Moment bounds for two spin-3/2 ions joined by a ligand at 80°

The cluster has eight orbitals and 10 electrons, with model parameters in eV:
- ions A and B: orbitals d₁, d₂ and d₃ at ε = −6.6; U = 4, J = 0.6
- ligand L: orbitals x and y at ε = −6; U = 3, J = 0.6
Each atom has Σ εᵢnᵢ + U Σ nᵢ↑nᵢ↓, plus Kanamori's (U − 5J/2)nᵢnⱼ − 2J Sᵢ·Sⱼ + J(c†ᵢ↑c†ᵢ↓cⱼ↓cⱼ↑ + h.c.) for each pair of its orbitals. The hopping −t Σσ (c†ᵢσ cⱼσ + h.c.) has t = 0.64 for A(d₁)–L(x); t = −0.64 for B(d₁)–L(x); t = 0.77 for A(d₁)–L(y) and B(d₁)–L(y).

E(S) is this finite model's lowest energy with total spin S, measured from −38.4 eV, the rounded minimum without hopping. Do high-degree operators on single atoms or bilinears between atoms give the better lower bound?

Bounds are rounded outwards (lower ones down, upper ones up). Gaps and percentages come from the printed numbers, and those marked ≤ are rounded up.

Writing n(s) for n electrons with spin s, the interacting atoms have these lowest energies at and near their fillings:
- A and B: 2(0) at −9.8; 2(1) at −11; 3(1/2) at −11.4; 3(3/2) at −13.2; 4(0) at −9; 4(1) at −10.2
- L: 2(0) at −9.6; 2(1) at −10.8; 3(1/2) at −12; 4(0) at −12

Without hopping, a lowest state has 3(3/2) on A, 4(0) on L and 3(3/2) on B, at −13.2 − 12 − 13.2. With it, numerical eigenvectors give E(0) ≤ −0.5980, E(1) ≤ −0.59810, E(2) ≤ −0.59830 and E(3) ≤ −0.59859. For certified lower bounds we minimize ⟨H⟩ over symmetric moments that make ⟨X†Y⟩ positive semidefinite for X and Y in one list for the whole cluster, in a state annihilated by Σnᵢ − 10, by the total Sᶻ − S and S⁺, and by operators that lead to an impossible sector. The list always has 1, c, c† and the bilinears within each atom.

One route adds the bilinears between atoms, which gives the D, Q and G conditions. The other makes each interacting atom's density matrix positive, and adds the spin-½ parts of its cubic operators c†cc and quintic ones c†c†ccc, with adjoints, in which just one orbital, a hopping one, appears an odd number of times. For example, with A's orbitals numbered in order, the commutator of c₁↑ with that atom's energy is −6.6c₁↑ + 4n₁↓c₁↑ + 2.2n₂↑c₁↑ + 2.8n₂↓c₁↑ − 0.6S⁻₂c₁↓ + 0.6c†₁↓c₂↓c₂↑ + 2.2n₃↑c₁↑ + 2.8n₃↓c₁↑ − 0.6S⁻₃c₁↓ + 0.6c†₁↓c₃↓c₃↑. Spin dressing adds Sᶻc↑ + S⁻c↓, with an ion's spin and another atom's hopping electron.

constraints | moments for each S | seconds | E(1) ≥ | E(2) ≥ | E(3) ≥ | gap/|E(2)|
atomic density matrices | 249, 249, 249 | 1 | −0.745 | −0.700 | −0.6056 | 17%
those + cubic | 489, 489, 489 | 2.7 | −0.6374 | −0.6229 | −0.59860 | 4.1%
those + cubic + quintic | 1769, 1769, 1769 | 62 | −0.6340 | −0.6214 | −0.59860 | 3.9%
DQG | 364, 364, 364 | 1.3 | −0.59884 | −0.59836 | −0.59860 | ≤0.02%
DQG + atomic density matrices | 447, 447, 447 | 3.4 | −0.59878 | −0.59836 | −0.59860 | ≤0.02%
both routes | 1887, 1887, 1887 | 81 | −0.59865 | −0.59832 | −0.59860 | ≤0.01%
both + spin dressing | 2343, 2343, 2343 | 148 | −0.59826 | −0.59832 | −0.59860 | ≤0.01%

For the quintet, which hopping takes down to −0.598 eV, DQG ends within 0.06 meV, while the atomic route leaves 23.1 meV. These are some uncertified optimal moments for S = 2, each rounded on its own, where a hop is Σσ (c†c + h.c.).

mean of | first row | with cubic | DQG | last row | trial state, symmetrized
electrons in A(d₁) | 1.000 | 1.066 | 1.080 | 1.080 | 1.080
electrons in A(d₂) | 1.057 | 1.012 | 1.000 | 1.000 | 1.000
electrons in L(x) | 1.933 | 1.929 | 1.935 | 1.935 | 1.935
electrons in L(y) | 1.839 | 1.892 | 1.906 | 1.906 | 1.906
electrons in B(d₁) | 1.000 | 1.066 | 1.080 | 1.080 | 1.080
electrons in B(d₂) | 1.057 | 1.012 | 1.000 | 1.000 | 1.000
spin squared on A | 3.549 | 3.592 | 3.610 | 3.610 | 3.610
spin squared on B | 3.549 | 3.592 | 3.610 | 3.610 | 3.610
hop A(d₁)–L(x) | 0.311 | 0.358 | 0.345 | 0.345 | 0.345
hop A(d₁)–L(y) | 0.641 | 0.457 | 0.418 | 0.418 | 0.418
hop L(x)–B(d₁) | −0.311 | −0.358 | −0.345 | −0.345 | −0.345
hop L(y)–B(d₁) | 0.641 | 0.457 | 0.418 | 0.418 | 0.418
spin product of A and B | −0.654 | −0.680 | −0.711 | −0.711 | −0.711

Scaling every hopping changes the comparison as follows, leaving out S = 3 (within 1 meV throughout).

S | factor | E(S) ≤ | with cubic | gap | DQG | gap
1 | 0.25 | −0.041424 | −0.04166 | 0.57% | −0.041431 | ≤0.02%
1 | 0.5 | −0.16183 | −0.1652 | 2.1% | −0.16191 | 0.049%
1 | 2 | −1.9563 | −2.225 | 14% | −1.9607 | 0.22%
1 | 4 | −7.2901 | −7.458 | 2.3% | −7.3497 | 0.82%
2 | 0.25 | −0.041426 | −0.04159 | 0.40% | −0.041428 | ≤0.01%
2 | 0.5 | −0.16186 | −0.1641 | 1.4% | −0.16187 | ≤0.01%
2 | 2 | −1.95566 | −2.129 | 8.9% | −1.95618 | 0.027%
2 | 4 | −6.4838 | −6.773 | 4.5% | −6.5059 | 0.34%